Anisotropic chiral Rabi model with a Stark term: which of two sectors lies lower

A doublet (σz = ±1, σ₊ = σ₋† = |↑⟩⟨↓|) couples to untruncated oscillators a and b. In units of a's quantum,
H = a†a + 0.5b†b + 0.25σz + 0.5σz a†a + 0.8(aσ₊ + a†σ₋) + 0.6(b†σ₊ + bσ₋).
E₁ is the lowest energy among the states that H connects to |0,0,↓⟩ (no quanta in a, none in b), and E₂ the same for |0,0,↑⟩. Enclose E₂ − E₁.

Bounds, which may include a small safety margin, are rounded outwards (lower ones down, upper ones up), and pivots are rounded down. Gaps come from the printed numbers.

First sector. aσ₊ annihilates |0,0,↓⟩, and b†σ₊ and a†σ₋ alternately generate |0,0,↓⟩, |0,1,↑⟩, |1,1,↓⟩, |1,2,↑⟩, |2,2,↓⟩, …. In this chain d(n) = ⟨n|H|n⟩ and β(n) = ⟨n−1|H|n⟩², counting sites from 0.
|j,j,↓⟩: d(2j) = j + 0.5j − 0.25 − 0.5j = j − 0.25, β(2j) = 0.64j.
|j,j+1,↑⟩: d(2j+1) = j + 0.5(j+1) + 0.25 + 0.5j = 2j + 0.75, β(2j+1) = 0.36(j+1).
Thus d = −0.25, 0.75, 0.75, 2.75, 1.75, 4.75, 2.75, 6.75, … and β = 0, 0.36, 0.64, 0.72, 1.28, 1.08, 1.92, 1.44, ….

Second sector. bσ₋ annihilates |0,0,↑⟩, and a†σ₋ and b†σ₊ alternately generate |0,0,↑⟩, |1,0,↓⟩, |1,1,↑⟩, |2,1,↓⟩, |2,2,↑⟩, ….
|j,j,↑⟩: d(2j) = j + 0.5j + 0.25 + 0.5j = 2j + 0.25, β(2j) = 0.36j.
|j+1,j,↓⟩: d(2j+1) = (j+1) + 0.5j − 0.25 − 0.5(j+1) = j + 0.25, β(2j+1) = 0.64(j+1).
Thus d = 0.25, 0.25, 2.25, 1.25, 4.25, 2.25, 6.25, 3.25, … and β = 0, 0.64, 0.36, 1.28, 0.72, 1.92, 1.08, 2.56, ….

In the first sector, ψ = (20, −14, 10, −3, 1) has Σψ² = 706 and Σdψ² = −100 + 147 + 75 + 24.75 + 1.75 = 148.5, and the links subtract 2(280√0.36 + 140√0.64 + 30√0.72 + 3√1.28) ≥ 617.69, so ⟨H⟩ ≤ (148.5 − 617.69)/706 ≤ −0.664. For any weight q > 0, a link can lower the energy by at most qψ(n)² + (β/q)ψ(n−1)², by a completed square. So H ≥ diag R, with R(n) = d(n) − q(n) − β(n+1)/q(n+1) and q(0) = 0. In the second sector, q(2j) = 1.6j and q(2j+1) = 0.8(j+1) give
R(2j) = 2j + 0.25 − 1.6j − 0.8 = 0.4j − 0.55,
R(2j+1) = j + 0.25 − 0.8(j+1) − 0.225 = 0.2j − 0.775.
Beyond site 4, R(n) ≥ R(5) = −0.375 ≥ x = −0.64, so there the pivots of H − x, eliminated inwards by p(n) = d(n) − x − β(n+1)/p(n+1), are at least q(n). From q(5) = 2.4, rounding down:
p(4): 4.89 − 1.92/2.4 → 4.09
p(3): 1.89 − 0.72/4.09 → 1.713
p(2): 2.89 − 1.28/1.713 → 2.142
p(1): 0.89 − 0.36/2.142 → 0.721
p(0): 0.89 − 0.64/0.721 → 0.002
All are positive, so E₂ ≥ −0.64 > −0.664 ≥ E₁.

Conversely, for E₂, ψ = (18, −20, 6, −4, 1) has Σψ² = 777 and Σdψ² = 81 + 100 + 81 + 20 + 4.25 = 286.25, and the links subtract 2(360√0.64 + 120√0.36 + 24√1.28 + 4√0.72) ≥ 781.09, so ⟨H⟩ ≤ (286.25 − 781.09)/777 ≤ −0.636. For E₁, q(2j) = 0.8j and q(2j+1) = 0.8(j+1) give
R(2j) = j − 0.25 − 0.8j − 0.45 = 0.2j − 0.7,
R(2j+1) = 2j + 0.75 − 0.8(j+1) − 0.8 = 1.2j − 0.85.
Beyond site 5, R(n) ≥ R(6) = −0.1 ≥ x = −0.667, and from q(6) = 2.4:
p(5): 5.417 − 1.92/2.4 → 4.617
p(4): 2.417 − 1.08/4.617 → 2.183
p(3): 3.417 − 1.28/2.183 → 2.83
p(2): 1.417 − 0.72/2.83 → 1.162
p(1): 1.417 − 0.64/1.162 → 0.866
p(0): 0.417 − 0.36/0.866 → 0.001
Hence 0.024 ≤ E₂ − E₁ ≤ −0.636 + 0.667 = 0.031.

With more digits, and the two gaps' sum relative to the splitting of about 0.0277:
last site kept | E₁ | E₂ | both gaps/splitting | decided | time
1 | [−0.76, −0.53] | [−0.68, −0.54] | 13 | no | 6 ms
2 | [−0.698, −0.638] | [−0.641, −0.615] | 3.1 | no | 6 ms
4 | [−0.6669, −0.6654] | [−0.63848, −0.63797] | 0.073 | yes | 5 ms
5 | [−0.66611, −0.66599] | [−0.638420, −0.638379] | 0.0058 | yes | 6 ms
7 | [−0.66607543, −0.66607478] | [−0.63841007, −0.63840985] | 3.1e-5 | yes | 6 ms
So 0.02766471 ≤ E₂ − E₁ ≤ 0.02766558 from the last row, against 0.5 without the coupling. Comparing only the upper bounds gives the wrong order when the chains are cut after site 1. The last row's upper states have ⟨a†a⟩ ≈ 0.150, ⟨b†b⟩ ≈ 0.439 and ⟨σz⟩ ≈ −0.422, against ⟨a†a⟩ ≈ 0.598, ⟨b†b⟩ ≈ 0.0603 and ⟨σz⟩ ≈ −0.075 (uncertified).

With the couplings scaled by λ:
λ | E₂ − E₁
0.25 | [0.317, 0.318]
0.5 | [0.174, 0.175]
0.75 | [0.0781, 0.0782]
1 | [0.0276, 0.0277]
1.25 | [0.0113, 0.0114]
1.5 | [0.0152, 0.0153]
2 | [0.0461, 0.0462]